Barta's bound for the Heisenberg model on a 12-site fragment of the body-centred cubic lattice

For 12 spins 1/2, H = Σ Sᵢ·Sⱼ over 21 bonds: 1–3, 1–5, 2–3, 2–4, 2–5, 2–6, 3–7, 3–8, 3–9, 3–10, 4–8, 4–10, 5–9, 5–10, 6–10, 7–11, 8–11, 8–12, 9–11, 10–11, 10–12. Bound the lowest energy E with total Sᶻ = 0, and the step from E to the lowest energy with Sᶻ = 1.

Bounds are rounded outwards (lower ones down, upper ones up) unless marked “about”. Errors and the step's range come from the printed bounds.

Rotating the sublattice {1,2,7,8,9,10} by π about z (Marshall) makes every exchange element −1/2, so E ≥ min Hψ/ψ for any ψ > 0 on the 924 configurations with 6 spins down. By Lieb–Mattis the ground state has spin (6 − 6)/2 = 0, so E is its energy. If a counts antiparallel bonds, ψ = 1 has Hψ/ψ = 5.25 − a. As a is at most 21 and averages 21×2×6×6/(12×11) = 126/11, −15.75 ≤ E ≤ −6.204.

Take ψ = tᵃ with t = 1.23. Exchanging an antiparallel bond's spins adds −½t^(the change in a) to the diagonal energy. The worst configuration at each a:
a | configurations | down spins of the worst | Hψ/ψ
21 | 2 | {1,2,7,8,9,10} | −5.25 − ½(4t⁻⁴ + 4t⁻⁵ + 6t⁻⁶ + 2t⁻⁷ + 4t⁻⁸ + t⁻¹⁰) ≥ −8.381
17 | 16 | {2,5,7,8,9,10} | −3.25 − ½(t⁴ + t⁻² + 3t⁻³ + 6t⁻⁴ + 2t⁻⁵ + 4t⁻⁶) ≥ −7.775
16 | 16 | {1,2,5,7,8,10} | −2.75 − ½(t⁵ + 3t⁻² + t⁻³ + 7t⁻⁴ + 2t⁻⁵ + 2t⁻⁶) ≥ −7.591
15 | 26 | {3…8} | −2.25 − ½(3t² + 2t⁻¹ + 3t⁻² + 2t⁻³ + 4t⁻⁴ + t⁻⁶) ≥ −7.880
14 | 50 | {2,3,5,8,10,11} | −1.75 − ½(8 + 6t⁻¹) ≥ −8.190
13 | 110 | {1,3,6,8,9,10} | −1.25 − ½(2t⁴ + t² + 1 + 4t⁻¹ + 5t⁻²) ≥ −8.074
12 | 200 | {1,4,6,8,9,11} | −0.75 − ½(4t² + 4t + 4) ≥ −8.236
11 | 224 | {1,2,3,7,8,9} | −0.25 − ½(t¹⁰ + 4 + 4t⁻¹ + 2t⁻²) ≥ −8.500
10 | 142 | {1,2,3,6,7,8} | 0.25 − ½(t⁶ + t⁵ + t⁴ + 3t² + t + 2 + t⁻¹) ≥ −8.325
9 | 116 | {1,2,3,4,7,8} | 0.75 − ½(t⁶ + 2t⁵ + 6t²) ≥ −8.336
8 | 12 | {1,2,3,5,6,7} | 1.25 − ½(t⁵ + 2t⁴ + 3t² + 2t) ≥ −5.946
7 | 10 | {1,2,3,5,7,9} | 1.75 − ½(3t⁶ + 2t³ + 2t²) ≥ −6.819
So E ≥ −8.500. Raising t worsens the row a = 11, and lowering it a = 21. Numerically, those values of a hold 8.7% and 25% of the true state's weight.

For comparison, H is the sum of the stars of 2, 3, 4 and 6 bonds around {1,2,7,8,9,10}, with the minima −(2 + 2)/4, −(3 + 2)/4, −(4 + 2)/4 and −(6 + 2)/4, so E ≥ −2×1 − 1.25 − 2×1.5 − 2 = −8.25.

The eigenvector certifies −7.49750 ≤ E ≤ −7.49749. Barta's and Rayleigh's bounds, each optimized, with parameters counted after symmetry and errors relative to that upper end:
  tᵃ (1 parameter): −8.420 (12%) and −7.271 (3.0%)
  a factor per bond (7 parameters): −8.135 (8.5%) and −7.405 (1.2%)
  + pairs at distance 2 (15 parameters, 0.1 s): −7.804 (4.1%) and −7.465 (0.43%)
  + all pairs (18 parameters): −7.781 (3.8%) and −7.466 (0.42%)
Rayleigh's best t is about 1.276, and at its unrounded value Barta's bound is about −10.2.

With 5 spins down, such functions give [−7.438, −7.08]. So by them alone the singlet–triplet gap lies between −7.438 + 7.466 = 0.028 and −7.08 + 7.781 = 0.701. That sector's eigenvector certifies [−7.11143, −7.11142], and the two eigenvectors narrow the difference to [0.38606, 0.38608].